Order of two Bloch levels at Γ in a simple cubic lattice with space group P4̄3m

A particle in the infinite continuum has H = −∇² + V, with

V = 0.3 C₁ + 2 C₂ + 1.5 C₃
C₁ = cos(x + y) + cos(x − y) + cyclic
C₂ = cos x cos y cos z
C₃ = sin x sin y sin z

Lengths are in units of a/2π and energies of (2πħ/a)²/2m, for a cube of side a. Reciprocal vectors G = (h, j, l) have integer entries, and |G|² = h² + j² + l².

At Bloch vector k = (0, 0, 0), sector A is odd under (x, y, z) → (−y, −x, z) and (−y, x, −z). Sector B is even under (−z, y, −x), and odd under (z, y, x). Bound their lowest levels, E_A and E_B, and Δ = E_B − E_A. “+ cyclic” adds the two images, under x → y → z → x, of all the terms before it in its sum.

Bounds are rounded outwards (lower ones down, upper ones up). Percentages and bounds on Δ come from the printed numbers.

Term by term V ≥ −(0.3×6 + 2×1 + 1.5×1) = −5.3, and subdividing the cell proves V ≥ v = −2.61.

Sector A has symmetrized waves of kinetic energy 1, 2, 4, …, of which eleven are needed.

function | kinetic energy t | mean square
f₁ = cos x − cos y | 1 | 1
f₂ = cos x cos z − cos y cos z | 2 | 1/2
f₃ = cos 2x − cos 2y | 4 | 1
f₄ = cos 2x cos y − cos x cos 2y | 5 | 1/2
f₅ = cos 2x cos z − cos 2y cos z | 5 | 1/2
f₆ = cos x cos 2z − cos y cos 2z | 5 | 1/2
f₇ = cos 2x cos y cos z − cos x cos 2y cos z | 6 | 1/4
f₈ = sin 2x sin y sin z − sin x sin 2y sin z | 6 | 1/4
f₉ = cos 2x cos 2z − cos 2y cos 2z | 8 | 1/2
f₁₀ = cos 2x cos y cos 2z − cos x cos 2y cos 2z | 9 | 1/4
f₁₁ = sin 2x sin y sin 2z − sin x sin 2y sin 2z | 9 | 1/4

C₁f₁ = −f₁ + f₄ + f₅
C₂f₁ = −(1/2) f₂ + (1/2) f₇
C₃f₁ = (1/2) f₈
Vf₁ = −0.3 f₁ − f₂ + 0.3 f₄ + 0.3 f₅ + f₇ + 0.75 f₈
C₁f₂ = −f₂ + (1/2) f₃ + f₇ + (1/2) f₉
C₂f₂ = −(1/4) f₁ + (1/4) f₄ − (1/4) f₆ + (1/4) f₁₀
C₃f₂ = (1/4) f₁₁
Vf₂ = −0.5 f₁ − 0.3 f₂ + 0.15 f₃ + 0.5 f₄ − 0.5 f₆ + 0.3 f₇ + 0.15 f₉ + 0.5 f₁₀ + 0.375 f₁₁

So f₁ has energy θ = 1 − 0.3 = 0.7, and squared couplings (after normalization) w₂ = 1²/2 = 0.5, w₄ = 0.3²/2 = 0.045, w₅ = 0.3²/2 = 0.045, w₇ = 1²/4 = 0.25 and w₈ = 0.75²/4 = 0.140625. Orthogonal to f₁ and f₂, H ≥ t + v ≥ 4 − 2.61 = 1.39. So E = 0.07 is a lower bound if the Schur complement of H − E on f₁ and f₂ is nonnegative. Each other function lowers that by at most the product of its couplings over t + v − E, which leaves [[a, b], [b, c]], with
a = 0.63 − 0.09/2.32 − 0.390625/3.32 ≥ 0.473
c = 0.815 − 0.0225/1.32 − 0.25/2.32 − 0.0225/3.32 − 0.01125/5.32 − (25/256)/6.32 ≥ 0.665
|b| = |−0.5 − 0.075/2.32 − 0.075/3.32| ≤ 0.555
As a > 0 and ac ≥ b², E_A ≥ 0.07. From above, f₁ + u f₂ has energy (0.7 − u + 0.85 u²)/(1 + 0.5 u²), and u = 0.73 gives E_A ≤ 0.34.

Sector B starts at t = 1, 2, 2, …, of which 17 are needed.

function | t | mean square
g₁ = sin x − sin z | 1 | 1
g₂ = sin x sin y − sin y sin z | 2 | 1/2
g₃ = sin(x − z) cos y | 3 | 1/4
g₄ = sin 2x cos y − cos y sin 2z | 5 | 1/2
g₅ = sin(2x + z) − sin(x + 2z) | 5 | 1
g₆ = sin(2x − z) + sin(x − 2z) | 5 | 1
g₇ = sin x cos 2y − cos 2y sin z | 5 | 1/2
g₈ = sin(2x + z) sin y − sin(x + 2z) sin y | 6 | 1/2
g₉ = sin(2x + z) cos y − sin(x + 2z) cos y | 6 | 1/2
g₁₀ = sin(2x − z) sin y + sin(x − 2z) sin y | 6 | 1/2
g₁₁ = sin(2x − z) cos y + sin(x − 2z) cos y | 6 | 1/2
g₁₂ = sin(x − z) sin 2y | 6 | 1/4
g₁₃ = sin 2x sin 2y − sin 2y sin 2z | 8 | 1/2
g₁₄ = sin(2x + z) sin 2y − sin(x + 2z) sin 2y | 9 | 1/2
g₁₅ = sin(2x + z) cos 2y − sin(x + 2z) cos 2y | 9 | 1/2
g₁₆ = sin(2x − z) sin 2y + sin(x − 2z) sin 2y | 9 | 1/2
g₁₇ = sin(2x − z) cos 2y + sin(x − 2z) cos 2y | 9 | 1/2

C₁g₁ = 2 g₃ + g₄ + (1/2) g₅ + (1/2) g₆
C₂g₁ = (1/4) g₉ + (1/4) g₁₁
C₃g₁ = −(1/2) g₂ − (1/4) g₈ + (1/4) g₁₀
Vg₁ = −0.75 g₂ + 0.6 g₃ + 0.3 g₄ + 0.15 g₅ + 0.15 g₆ − 0.375 g₈ + 0.5 g₉ + 0.375 g₁₀ + 0.5 g₁₁
C₁g₂ = (1/2) g₈ + (1/2) g₁₀ + g₁₂ + (1/2) g₁₃
C₂g₂ = (1/8) g₁₄ + (1/8) g₁₆
C₃g₂ = −(1/4) g₁ − (1/8) g₅ + (1/8) g₆ + (1/4) g₇ + (1/8) g₁₅ − (1/8) g₁₇
Vg₂ = −0.375 g₁ − 0.1875 g₅ + 0.1875 g₆ + 0.375 g₇ + 0.15 g₈ + 0.15 g₁₀ + 0.3 g₁₂ + 0.15 g₁₃ + 0.25 g₁₄ + 0.1875 g₁₅ + 0.25 g₁₆ − 0.1875 g₁₇

Here θ = 1, and w₂ = 0.75²/2 = 0.28125, w₃ = 0.6²/4 = 0.09, w₄ = 0.3²/2 = 0.045, w₅ = 0.15² = 0.0225, w₆ = 0.15² = 0.0225, w₈ = 0.375²/2 = 0.0703125, w₉ = 0.5²/2 = 0.125, w₁₀ = 0.375²/2 = 0.0703125 and w₁₁ = 0.5²/2 = 0.125. Keeping g₁ and g₂, with E = −0.62 below 2 − 2.61:
a = 1.62 − 0.09/1.01 − 0.09/3.01 − 0.390625/4.01 ≥ 1.403
c = 1.31 − 0.140625/3.01 − 0.045/4.01 − 0.01125/6.01 − (25/256)/7.01 ≥ 1.236
b = −0.375
As a > 0 and ac ≥ b², E_B ≥ −0.62. From above, g₁ + u g₂ has energy (1 − 0.75 u + u²)/(1 + 0.5 u²), and u = 0.61 gives E_B ≤ 0.78.

So far −0.96 ≤ Δ ≤ 0.71, which leaves the order open. Now let P project on a sector's n functions of least kinetic energy, listed above or not. Ritz's upper bound ignores the rest. Schur's lower bound keeps the couplings to them, but lowers V to −2.61 among them. Aronszajn's lowers W = V + 2.61 ≥ 0 to WP(PWP)⁻¹PW, and also bounds the second level, which Temple's inequality needs.

sector | n | Ritz (upper) | Schur | Aronszajn | Temple | (upper − best lower)/splitting | time
A | 1 | 0.70 | −0.94 | −0.75 | −6.25 | 318% | 5 ms
A | 3 | 0.34 | 0.08 | 0.11 | −0.20 | 50% | 4 ms
A | 8 | 0.199 | 0.185 | 0.186 | 0.147 | 2.9% | 4 ms
A | 20 | 0.18967 | 0.18892 | 0.18895 | 0.18453 | 0.16% | 5 ms
A | 46 | 0.1890564 | 0.1890493 | 0.1890494 | 0.1889728 | 0.0015% | 9 ms
B | 1 | 1.00 | −0.79 | −0.68 | no bound | 369% | 5 ms
B | 4 | 0.78 | 0.19 | 0.23 | no bound | 121% | 5 ms
B | 13 | 0.72 | 0.58 | 0.59 | 0.21 | 29% | 6 ms
B | 29 | 0.6462 | 0.6445 | 0.6445 | 0.6289 | 0.37% | 7 ms
B | 74 | 0.644932 | 0.644899 | 0.644900 | 0.644363 | 0.0070% | 17 ms
B | 170 | 0.64490437 | 0.64490432 | 0.64490432 | 0.64490289 | 1.1×10⁻⁵% | 60 ms

Hence 0.45584792 ≤ Δ ≤ 0.45585497, and A is lower. Among all the levels at this k (uncertified), E_A is shared by bands 2 and 3 and E_B is shared by bands 4 to 6.

First-order perturbation theory gives Δ = 0.3. Second order gives 0.7 − 0.5/1 − 0.09/4 − 0.390625/5 ≈ 0.099 for A, which is provably too low, by about 20% of |Δ|. For B it gives 1 − 0.28125/1 − 0.09/2 − 0.09/4 − 0.390625/5 ≈ 0.573, which is provably too low, by about 16% of |Δ|.

Against E_A ≈ 0.18905, at n = 8 the Ritz value, 0.19886, is 0.00981 too high and the Schur bound, 0.18571, is 0.00334 too low. The omitted part of the state has mean kinetic energy 9.5 and mean potential −0.5 (uncertified), where the bound assumes −2.61. Giving every omitted function the least of their kinetic energies, 8, makes the Schur bound 0.18171, which multiplies its error by 2.2. Using the floor −5.3 instead makes the Schur bound 0.17600, which multiplies its error by 3.9.